Bosons with pair hopping on the chain of linked triangles at filling 1

Each site of the infinite chain of linked triangles (each triangle has a base AA and a tip B, and a link joins each base to the next) holds any number of bosons, n = b†b. An A site (2/3 of all) has 1 tip bond, 1 base bond and 1 link bond, and a B site has 2 tip bonds.
H = −Σ_tip K_ij − 2 Σ_base K_ij − ¼ Σ_link K_ij + Σ u_i, with K_ij = b_i†b_j + (1/8)b_i†²b_j² + h.c. and u = n(n − 1).
Bound e, the lowest energy per site at mean density ⟨n⟩ = 1.

Bounds and percentage ranges are rounded outwards (lower ends down, upper ends up), and the tail's coefficients down. Gaps and other percentages come from the printed numbers.

Anderson's bound writes H as a sum of overlapping cluster Hamiltonians h, each at least its lowest level. A chemical potential handles the density: replacing u by v = u + 1.9n shifts e by 1.9. Each h conserves N = Σ n, so small N can be diagonalized (levels at or near the minimum are rounded down, to certified floors). For the tail of large N, h is bounded by a sum of one-site floors, since K_ij ≤ κ_i + κ_j with κ = (7/8)n + (1/8)n².
A tip bond, from A to B, has h = −K₁₂ + (4/13)v₁ + ½v₂. On |0, 2⟩, |1, 1⟩, |2, 0⟩ it is [2.9, −√2, −1/4; −√2, 399/260, −√2; −1/4, −√2, 116/65]. For N = 0…3 the lowest levels are 0, −0.249, −0.2538, −0.0003. For whole n the floor is (19/104)n² − (311/520)n ≥ 0.6n − 1.95 on A and 0.375n² − 0.425n ≥ 0.6n − 0.65 on B, so h ≥ 0.6N − 2.6, which is at least −0.2 from N = 4 on.
A base bond has h = −2K₁₂ + (8/13)(v₁ + v₂). On |1, 1⟩, |2, 0⟩ (symmetrized) it is [152/65, −4; −4, 399/130]. For N = 0…4 the lowest levels are 0, −0.831, −1.313, −1.4334, −1.19. For whole n the floor is (19/52)n² − (311/260)n ≥ 0.6n − 277/130 on each end, so h ≥ 0.6N − 277/65, which is at least −1.2616 from N = 5 on.
A link bond has 1/8 times the h of a base bond.
So e ≥ −1.9 + 2/3 × (−0.2538) + 1/3 × (−1.4334) + 1/3 × (−0.1792) ≥ −2.607.

For the star of bonds around an A site, let h be 0.68u + 1.09n at the centre, plus 0.5u + 0.9n − K for its tip neighbour, plus 0.3u + 0.64n − K for its base neighbour, plus 0.02u + 0.07n − 0.125K for its link neighbour. For N = 0…8 the lowest levels are 0, −0.512, −0.814, −0.95, −0.997, −0.9988, −0.963, −0.894, −0.791, and none is below −0.656 from there to N = 26. For whole n the floor is 0.41437n² − 1.4494n ≥ 0.15n − 1.54132 on the centre, 0.375n² − 0.475n ≥ 0.15n − 0.25 on one tip, 0.175n² − 0.535n ≥ 0.15n − 0.67 on one tip and 0.004375n² − 0.059375n ≥ 0.15n − 2.505 on one tip, so h ≥ 0.15N − 4.96632, which is at least −0.9164 from N = 27 on. The stars add up to H with u replaced by u + 1.8n, so e ≥ −1.8 + 2/3 × (−0.9988) ≥ −2.466.

Trial states bound e from above. The best Gutzwiller product of one-site states that was found has probabilities P(0), P(1), … ≈ 0.267, 0.424, 0.230, 0.065, 0.012, 0.002, <0.001, … with |⟨b⟩| = 1.06 on A, and 0.441, 0.413, 0.124, 0.020, 0.002, <0.001, … with |⟨b⟩| = 0.85 on B. From its unrounded amplitudes, on-site energy 0.8162 and hopping −3.1526 give e ≤ −2.336. Products of clusters of 2 and 1 sites, holding all the base bonds, give −2.360. Matrix-product states of bond dimension 2, 4, 8 and 12 give −2.410, −2.425, −2.426 and −2.426.

In the table, a cluster's bonds first have equal weights within a class, each with its share of its ends. Then each u, n and bond gets its own weight. The chemical potential is optimized for every entry. Sectors up to the listed N (lower for a row's smaller clusters) are certified one by one, on symmetric states, which hold the lowest level by Perron–Frobenius. A double star is a bond and every bond that touches it. A star's rim is the bonds among its tips. 'With all neighbours' adds every adjacent site, and all bonds among them. A ball of radius 2 has the sites within two steps of one, and their bonds. An asterisk means that the tail's floor is reached, so a higher N could do better. Gaps from the reweighted bounds to −2.426 are relative to T = 3.10, the size of the hopping energy in the matrix-product state.
clusters | sites | N ≤ | states in the largest sector | e ≥ (equal) | e ≥ (reweighted) | gap | seconds
bonds | 2, 2, 2 | 24 | 25 | −2.605 | −2.562* | 4.4% | 0.3
triangles + link bonds | 3, 2 | 8 | 25 | −2.513 | −2.512 | 2.8% | 0.1
stars | 4, 3 | 21 | 2024 | −2.496 | −2.465* | 1.3% | 3
stars with their rims | 4, 3 | 21 | 2024 | −2.485 | −2.464* | 1.2% | 3
triangles with all neighbours | 5 | 26 | 13755 | −2.455 | −2.452* | 0.84% | 8
double stars | 4, 5, 6 | 23 | 49140 | −2.460 | −2.450* | 0.77% | 38
bonds with all neighbours | 4, 5, 6 | 23 | 49140 | −2.459 | −2.450 | 0.77% | 37
balls of radius 2 | 7, 5 | 17 | 100947 | −2.514* | −2.445* | 0.61% | 110

For the balls of radius 2, leaving the weights of n, of u or of the bonds unoptimized gives −2.454, −2.461 or −2.453. With all weights free, also making equivalent sites agree on every P(n) up to n = 4 gives −2.442. Thus −2.442 ≤ e ≤ −2.426, and the Gutzwiller bound is too high by 2.9% to 3.5% of T.

With the hopping scaled by s, using reweighted stars with their rims:
s | e ≥ | Gutzwiller e ≤ | its largest |⟨b⟩|
1/4 | −0.297 (limited by the tail) | −0.182 | 0.88
1/2 | −0.952 (limited by the tail) | −0.820 | 1.00
3/4 | −1.694 (limited by the tail) | −1.559 | 1.04
5/4 | −3.249 (limited by the tail) | −3.132 | 1.07
As e is concave in s, the true hopping energy at s = 1 is at least (−3.249 + 2.426)/0.25 = −3.292 and at most (−2.426 + 0.952)/0.5 = −2.948.